Bosons at fillings 1, 2 and 20 of the lowest Landau level, above a metal gate

Spinless bosons on the infinite plane are confined to the lowest Landau level, with ν particles per flux quantum. Lengths are in magnetic lengths. A metal plane at distance 0.6 gives each charge an opposite image. The pair potential is v(r) = 1/r − 1/√(r² + 1.44), with transform v̂(k) = 2π(1 − exp(−1.2k))/k. We bound ε, the least interaction energy per particle less the uniform mean field, in this projected model.

Bounds are rounded outwards: lower ones and their terms down, and upper ones (the trial states' energies) up. Gaps and percentages come from the printed numbers.

The guiding centres Rⱼ have a structure factor s = ⟨|Σⱼ exp(ik·Rⱼ)|²⟩/N ≥ 0, averaged over angles and without the mean density's peak. Write x = k² and [f] = ∫s f exp(−x/2) dx. A particle has on average aₘ = 2ν − 2(−1)ᵐ + [Lₘ] ≥ 0 partners of relative angular momentum m, with Laguerre's Lₘ(x). The statistics make aₘ = 0 for odd m. With U = v̂/(4π), ε = ε₀ + [U]/2, where ε₀ = −½∫U exp(−x/2) dx = −0.3304, rounded down. Since s ≥ 0, any W ≤ U has [W] ≤ [U]. A certificate is a W whose moment the constraints bound from below. Interval arithmetic proves each inequality for all x > 0.

ν = 1.
W = −0.0433L₁ + 0.0089L₃ + 0.0055L₄ + 0.0021L₅ = −0.0268 − 0.0159x + 0.0807x²/2 − 0.0519x³/6 + 0.016x⁴/24 − 0.0021x⁵/120 ≤ U

x | 0.5 | 1 | 2 | 4 | 6.5 | 10 | 14
U | 0.4044 | 0.3494 | 0.2888 | 0.2273 | 0.1869 | 0.1546 | 0.1321
W | −0.0257 | −0.0104 | 0.0437 | 0.1543 | 0.1861 | 0.1159 | 0.1223

So [W] = 0.0756 + 0.0536ν + 0.0055a₄, and ε ≥ −0.3304 + 0.0646 = −0.2658.

ν = 2.
W = −0.033L₁ + 0.006L₃ = −0.027 + 0.015x + 0.018x²/2 − 0.006x³/6 ≤ U

x | 0.5 | 1 | 2 | 4 | 7.4 | 10 | 15
U | 0.4044 | 0.3494 | 0.2888 | 0.2273 | 0.1768 | 0.1546 | 0.1279
W | −0.0174 | −0.0040 | 0.0310 | 0.1130 | 0.1716 | 0.0230 | −1.152

So [W] = 0.054 + 0.054ν, and ε ≥ −0.3304 + 0.0810 = −0.2494.

ν = 20. Use the same certificate.

So [W] = 0.054 + 0.054ν, and ε ≥ −0.3304 + 0.5670 = 0.2366.

From above, a condensate with one vortex in each cell of area 2π has ε = νΣU(G²) exp(−G²/2), over nonzero reciprocal vectors. The triangular lattice's first shells, of six each, have G² = 4π/√3 times 1, 3 and 4, where U = 0.1783, 0.1068 and 0.09267. The table sums all shells, unrounded.

State | ν = 1 | ν = 2 | ν = 20
triangular vortex lattice | 0.029 | 0.057 | 0.569
square vortex lattice | 0.034 | 0.068 | 0.677

Optimized lower bounds follow, first from the pair constraints up to a given m, and last with one group of them left out.

Constraints | ν = 1 | ν = 2 | ν = 20 | Time
s ≥ 0 alone | −0.331 | −0.331 | −0.331 | –
m ≤ 1 | −0.331 | −0.331 | −0.331 | 0.07 s
m ≤ 3 | −0.275 | −0.248 | 0.253 | 0.03 s
m ≤ 5 | −0.266 | −0.238 | 0.272 | 0.04 s
m ≤ 7 | −0.266 | −0.238 | 0.272 | 0.07 s
m ≤ 11 | −0.264 | −0.237 | 0.274 | 0.06 s
m ≤ 15 | −0.264 | −0.236 | 0.275 | 0.1 s
m ≤ 19 | −0.264 | −0.236 | 0.275 | 0.1 s
m ≤ 19 without the statistics' zeros | −0.331 | −0.331 | −0.331 | –
m ≤ 19 without aₘ ≥ 0 | −0.274 | −0.246 | 0.267 | –

With gaps relative to |ε₀|:
At ν = 1, −0.264 ≤ ε ≤ 0.029 (89%).
At ν = 2, −0.236 ≤ ε ≤ 0.057 (89%).
At ν = 20, 0.275 ≤ ε ≤ 0.569 (89%).

The first amplitudes at the relaxations' optima are uncertified, and 0 means under 0.0005.

m | 0 | 2 | 4 | 6
pseudopotential Vₘ | 0.383 | 0.0306 | 0.0113 | 0.00618
ν = 1: aₘ with pair constraints | 0.72 | 7.38 | 0 | 4.36
in the best trial state | 2.32 | 6.13 | 0 | 8.57
ν = 2: aₘ with pair constraints | 3.03 | 13.55 | 0 | 12.36
in the best trial state | 4.64 | 12.26 | 0 | 17.14
ν = 20: aₘ with pair constraints | 44.77 | 123.97 | 0 | 165.88
in the best trial state | 46.38 | 122.63 | 0 | 171.42